Casimir inequalities for a spin-(2, ½, 1) Heisenberg strip with three sites, one square and one pendant spin per cell

Each cell n ∈ ℤ has spins aₙ, bₙ and cₙ of lengths 2, ½ and 1 (ħ = 1), and

H = Σₙ [aₙ·bₙ + aₙ·cₙ + cₙ·aₙ₊₂ + aₙ·aₙ₊₁].

Bound the ground-state energy per cell, e, in exact rationals by adding angular momenta.

Bounds and percentage ranges are rounded outwards (lower ends down, upper ends up). The gap and percentages come from the printed bounds.

Averaged over n, let x = ⟨aₙ·bₙ⟩, y = ⟨aₙ·cₙ + cₙ·aₙ₊₂⟩/2 and z = ⟨aₙ·aₙ₊₁⟩, so that e = x + 2y + z. A block here is two groups of spins, with one coupling inside each and one between them. The pairs in a group of total length A add up to [A(A + 1) − Σs(s + 1)]/2, and groups of lengths A ≥ B have a scalar product in [−B(A + 1), AB]. A block's lowest level, averaged over its images under the lattice's symmetries, is a linear inequality on the means, and a linear program combines these.

Single bonds give x ≥ −3/2, y ≥ −3 and z ≥ −6, so e ≥ −3/2 − 6 − 6 = −27/2 = −13.5.

Blocks of three spins:
- c₁·(a₁ + a₃) ≥ −1×(4 + 1), so y ≥ −5/2 (the last optimum had −3).
- a₂·(a₁ + a₃) ≥ −2×(4 + 1), so z ≥ −5 (was −6).
Then e = x + 2y + z ≥ −3/2 − 5 − 5 = −23/2 = −11.5. An optimal point is x = −3/2, y = −5/2, z = −5.

Blocks of four spins:
- a₂·(a₁ + c₂ + a₃) ≥ −2×(5 + 1), so y + 2z ≥ −12 (was −25/2).
Then e = x + (3/2)y + (1/2)(y + 2z) ≥ −3/2 − 15/4 − 6 = −45/4 = −11.25. An optimal point is x = −3/2, y = −5/2, z = −19/4.

Blocks of five spins:
- a₃·(c₁ + a₂ + c₃ + a₄) ≥ −2×(6 + 1), so y + z ≥ −7 (was −29/4).
Then e = x + y + (y + z) ≥ −3/2 − 5/2 − 7 = −11. An optimal point is x = −3/2, y = −5/2, z = −9/2.

Blocks of six spins:
- a₃·(c₁ + a₂ + b₃ + c₃ + a₄) ≥ −2×(13/2 + 1), so x + 2y + 2z ≥ −15 (was −31/2).
Then e = (1/2)x + (1/2)(x + 2y + 2z) + y ≥ −3/4 − 15/2 − 5/2 = −43/4 = −10.75. An optimal point is x = −3/2, y = −5/2, z = −17/4.

All two-group blocks of up to six among nine consecutive spins (ordered a₁, b₁, c₁, a₂, …), with 18 unknowns, stay at −43/4.

From above, take products of blocks in which two groups at full length are coupled to their least total spin. The projection theorem gives the moments, and a bond between blocks has their product. Periods of 1, 2 and 3 cells were searched.
- Single spins, repeated every two cells: point a₁, b₂, c₂ up and b₁, c₁, a₂ down. Then x = −1, y = −2 and z = −4, so e ≤ −9.
- Pairs: nothing lower was found.
- Up to five spins: nothing lower was found.

Numerically, weighted clusters of 8 spins certify e ≥ −10.491 (0.3 s for the best cluster tried), and a matrix-product state of bond dimension 32 certifies e ≤ −10.130 (2 s). The gap between the rational bounds −43/4 and −9 is 1.75, about 17% of |e| ≈ 10.130. By the numerical bounds, the rational lower bound's own error is 14 to 36% of that gap.

The matrix-product state has x = −1.233, y = −2.294 and z = −4.309 (uncertified). Its excess over −43/4, which includes its own error, is the sum of each inequality's slack times its multiplier:

inequality | slack | multiplier | product
x ≥ −3/2 | 0.267 | 1/2 | 0.134
x + 2y + 2z ≥ −15 | 0.561 | 1/2 | 0.281
y ≥ −5/2 | 0.206 | 1 | 0.206

These products, from the rounded means, add up to 0.621.

With coupling J on the z bonds, e = x + 2y + Jz. Other blocks can then be used too:
- a₂·(a₁ + b₂ + a₃) ≥ −2×(9/2 + 1), so x + 2z ≥ −11.

J | optimal x, y, z | e ≥
0 to 2 | −3/2, −5/2, −17/4 | −13/2 − (17/4)J
2 to 4 | −1, −2, −5 | −5 − 5J